A Delsarte–Yudin test of the axes through an eigenspace embedding of the point graph of a generalized hexagon of order (2, 2) as a ground state of exp(−2r)/r on ℝP²⁰

N = 63 undirected axes in ℝ²¹ act as classical particles. Two at an angle θ have the distance r = sin θ. The energy E sums exp(−2r)/r over all 1953 pairs, and E₀ is its minimum. The candidate is the axes through the vertices of the point graph of a generalized hexagon of order (2, 2), which is distance-regular with intersection array {6, 4, 4; 1, 1, 3}, projected on the eigenspace 3 of its adjacency matrix and normalized.

Bounds are rounded outwards (lower ones down, upper ones up). Unlike other decimals, differences from a bound (also as percentages) use its printed value.

A vertex has 6, 24, 32 others at graph distances 1, 2, 3. The eigenvalue equation for the inner products t_i at distance i reads 6t₁ = 3, 1 + t₁ + 4t₂ = 3t₁, t₁ + t₂ + 4t₃ = 3t₂, so they are 1/2, 0, −1/8. Their squares sum to 3 over all vertices, which confirms the dimension 63/3 = 21. For axes these inner products are squared.

Write exp(−2r)/r as f(t), with t = cos²θ. The zonal polynomials of ℝP²⁰ are P₁ = (21t − 1)/20, P₂ = (575t² − 138t + 3)/440, P₃ = (1305t³ − 675t² + 75t − 1)/704, P₄ = (267003t⁴ − 226548t³ + 54810t² − 3780t + 35)/91520, … Decimals are calculated from unrounded values, and then rounded.
t | partners n | f | P₁ | P₂ | P₃ | P₄
0 | 24 | 0.135335 | −1/20 | 3/440 | −1/704 | 7/18304
1/64 | 32 | 0.138562 | −43/1280 | 4031/1802240 | 1.7128×10⁻⁵ | −0.00012598
1/4 | 6 | 0.204291 | 17/80 | 71/7040 | −259/45056 | 4811/23429120
So E/N = ½ Σ n f = 4.4539. The candidate's structure factors S_k = 1 + Σ n P_k are S₁ = 0, S₂ = 14595/11264, S₃ = 488619/524288, S₄ = 1.0064, so it's a 1-design. Any configuration's S_k are sums of squares, and for h = Σ c_k P_k,
2E/N = 63c₀ − h(1) + Σ n (f − h) + Σ_(k≥1) c_k S_k.
A bound needs h ≤ f and c₁, c₂, … ≥ 0.

Interpolating f at its own 0, 1/64, 1/64, 1/4, 1/4 gives Newton coefficients 0.135335, 0.206493, 0.22686, 0.294178, 0.369706, and h = 0.146728 + 0.263395 P₁ + 0.310207 P₂ + 0.271829 P₃ + 0.126723 P₄. It proves E₀/N ≥ 4.0624, and misses the candidate by (c₂S₂ + c₃S₃ + c₄S₄)/2 ≈ 0.39.

With S₁ = 0 the 62 partners have the mean t = 1/31, so Jensen's inequality suggests a tangent there. At t = 1/31, f = 0.14212 and f′ = 0.217898, so the tangent is h = 0.145467 + 0.207522 P₁. The slack f − h = (t − 1/31)² f⁽²⁾(ξ)/2 is nonnegative, like every derivative of f. Hence E₀/N ≥ (63c₀ − h(1))/2 ≈ (63 × 0.145467 − 0.352989)/2, and
4.4057 ≤ E₀/N ≤ 4.4539.

These bounds differ by 0.0482, which is 51% of the 0.0949 saved over random positions. Of the slack, 6.1% comes from t = 0, 2.2% from t = 1/64 and 91.7% from t = 1/4. The candidate is not a ground state: numerical descent reaches a verified E/N ≤ 4.4068, which is below the candidate's E/N by 0.0471, or 98% of the gap. So 4.4057 ≤ E₀/N ≤ 4.4068.